Testing nine moments of three qubits

X, Y, Z are Pauli matrices. Does any state have these means?
  (a) ⟨X₁⟩ = 0, ⟨X₂⟩ = 0.3, ⟨X₁X₂⟩ = −0.2, ⟨X₁Z₃⟩ = 0.6, ⟨X₂Z₃⟩ = 0.6, ⟨Y₁Y₃⟩ = −0.1, ⟨Z₁X₃⟩ = 0.3, ⟨X₁X₂Z₃⟩ = 0.1, ⟨Y₁X₂Y₃⟩ = 0.2
  (b) ⟨X₁⟩ = 0.5, ⟨X₂⟩ = 0, ⟨X₁X₂⟩ = −0.8, ⟨X₁Z₃⟩ = −0.3, ⟨X₂Z₃⟩ = 0, ⟨Y₁Y₃⟩ = −0.3, ⟨Z₁X₃⟩ = −0.1, ⟨X₁X₂Z₃⟩ = 0.3, ⟨Y₁X₂Y₃⟩ = −0.3
  (c) ⟨X₁⟩ = 0.3, ⟨X₂⟩ = 0.2, ⟨X₁X₂⟩ = 0.6, ⟨X₁Z₃⟩ = 0.4, ⟨X₂Z₃⟩ = 0.1, ⟨Y₁Y₃⟩ = −0.2, ⟨Z₁X₃⟩ = −0.9, ⟨X₁X₂Z₃⟩ = 0.8, ⟨Y₁X₂Y₃⟩ = −0.5
  (d) ⟨X₁⟩ = 0.7, ⟨X₂⟩ = −0.1, ⟨X₁X₂⟩ = −0.4, ⟨X₁Z₃⟩ = −0.9, ⟨X₂Z₃⟩ = 0.7, ⟨Y₁Y₃⟩ = −0.5, ⟨Z₁X₃⟩ = 0.4, ⟨X₁X₂Z₃⟩ = 0.5, ⟨Y₁X₂Y₃⟩ = −0.5

(a) For A = x₁ + x₂·X₂ + x₃·X₁X₂ + x₄·X₁Z₃ + x₅·Y₁Y₃ with real x, every state has ⟨A†A⟩ = xᵀMx ≥ 0. Here Mᵢⱼ is the real part of ⟨Oᵢ†Oⱼ⟩, for the operators O in A:
  M₁₁ = 1; M₁₂ = ⟨X₂⟩; M₁₃ = ⟨X₁X₂⟩; M₁₄ = ⟨X₁Z₃⟩; M₁₅ = ⟨Y₁Y₃⟩
  M₂₂ = 1; M₂₃ = ⟨X₁⟩; M₂₄ = ⟨X₁X₂Z₃⟩; M₂₅ = ⟨Y₁X₂Y₃⟩
  M₃₃ = 1; M₃₄ = ⟨X₂Z₃⟩; M₃₅ = 0
  M₄₄ = 1; M₄₅ = ⟨Z₁X₃⟩
  M₅₅ = 1
With the given numbers, M = [[1, 0.3, −0.2, 0.6, −0.1], [0.3, 1, 0, 0.1, 0.2], [−0.2, 0, 1, 0.6, 0], [0.6, 0.1, 0.6, 1, 0.3], [−0.1, 0.2, 0, 0.3, 1]]. No principal 2 × 2 minor is negative. Completing squares,
  10xᵀMx = (2/5)(−x₁ + 5x₃ + 3x₄)² + (1/10)(3x₁ + 10x₂ + x₄ + 2x₅)² + (1/60)(−4x₁ + 7x₄ + 24x₅)² + (1/7590)(253x₁ + 221x₄)² − (963/1012)x₄².

The squared forms are independent, so a negative coefficient makes xᵀMx negative for some x, and no state has these means. For example, A = 2 − X₂ + 2X₁X₂ − 3X₁Z₃ + Y₁Y₃ demands 19 − 4⟨X₂⟩ + 8⟨X₁X₂⟩ − 12⟨X₁Z₃⟩ + 4⟨Y₁Y₃⟩ − 4⟨X₁⟩ + 6⟨X₁X₂Z₃⟩ − 2⟨Y₁X₂Y₃⟩ − 12⟨X₂Z₃⟩ − 6⟨Z₁X₃⟩ ≥ 0, but 19 − 4·0.3 + 8·(−0.2) − 12·0.6 + 4·(−0.1) + 6·0.1 − 2·0.2 − 12·0.6 − 6·0.3 = −0.2.

(b) With the given numbers, M = [[1, 0, −0.8, −0.3, −0.3], [0, 1, 0.5, 0.3, −0.3], [−0.8, 0.5, 1, 0, 0], [−0.3, 0.3, 0, 1, −0.1], [−0.3, −0.3, 0, −0.1, 1]]. Completing squares,
  10xᵀMx = (1/10)(−8x₁ + 5x₂ + 10x₃)² + (1/10)(−3x₁ + 3x₂ + 10x₄ − x₅)² + (1/270)(27x₁ + 49x₂ − 33x₅)² + (2/1485)(37x₂ + 66x₅)² − (91/22)x₂².

No state has these means: A = 2 − X₂ + 2X₁X₂ + X₁Z₃ demands 10 − 4⟨X₂⟩ + 8⟨X₁X₂⟩ + 4⟨X₁Z₃⟩ − 4⟨X₁⟩ − 2⟨X₁X₂Z₃⟩ + 4⟨X₂Z₃⟩ ≥ 0, but 10 + 8·(−0.8) + 4·(−0.3) − 4·0.5 − 2·0.3 = −0.2.

(c) With the given numbers, M = [[1, 0.2, 0.6, 0.4, −0.2], [0.2, 1, 0.3, 0.8, −0.5], [0.6, 0.3, 1, 0.1, 0], [0.4, 0.8, 0.1, 1, −0.9], [−0.2, −0.5, 0, −0.9, 1]]. Completing squares,
  10xᵀMx = (1/10)(6x₁ + 3x₂ + 10x₃ + x₄)² + (1/10)(−2x₁ − 5x₂ − 9x₄ + 10x₅)² + (1/45)(8x₁ + 16x₂ + 9x₄)² + (41/45)(−4x₁ + x₂)² − 10x₁².

No state has these means: A = 1 + 2X₂ − X₁X₂ − 4X₁Z₃ − 2Y₁Y₃ demands 26 + 4⟨X₂⟩ − 2⟨X₁X₂⟩ − 8⟨X₁Z₃⟩ − 4⟨Y₁Y₃⟩ − 4⟨X₁⟩ − 16⟨X₁X₂Z₃⟩ − 8⟨Y₁X₂Y₃⟩ + 8⟨X₂Z₃⟩ + 16⟨Z₁X₃⟩ ≥ 0, but 26 + 4·0.2 − 2·0.6 − 8·0.4 − 4·(−0.2) − 4·0.3 − 16·0.8 − 8·(−0.5) + 8·0.1 + 16·(−0.9) = −0.4.

(d) With the given numbers, M = [[1, −0.1, −0.4, −0.9, −0.5], [−0.1, 1, 0.7, 0.5, −0.5], [−0.4, 0.7, 1, 0.7, 0], [−0.9, 0.5, 0.7, 1, 0.4], [−0.5, −0.5, 0, 0.4, 1]]. Completing squares,
  10xᵀMx = (1/10)(−4x₁ + 7x₂ + 10x₃ + 7x₄)² + (1/10)(−5x₁ − 5x₂ + 4x₄ + 10x₅)² + (7/50)(−6x₁ + 3x₂ + 5x₄)² + (1/2150)(43x₁ + 91x₂)² − (108/43)x₂².

No state has these means: A = 2 − 2X₂ + 3X₁Z₃ − Y₁Y₃ demands 18 − 8⟨X₂⟩ + 12⟨X₁Z₃⟩ − 4⟨Y₁Y₃⟩ − 12⟨X₁X₂Z₃⟩ + 4⟨Y₁X₂Y₃⟩ − 6⟨Z₁X₃⟩ ≥ 0, but 18 − 8·(−0.1) + 12·(−0.9) − 4·(−0.5) − 12·0.5 + 4·(−0.5) − 6·0.4 = −0.4.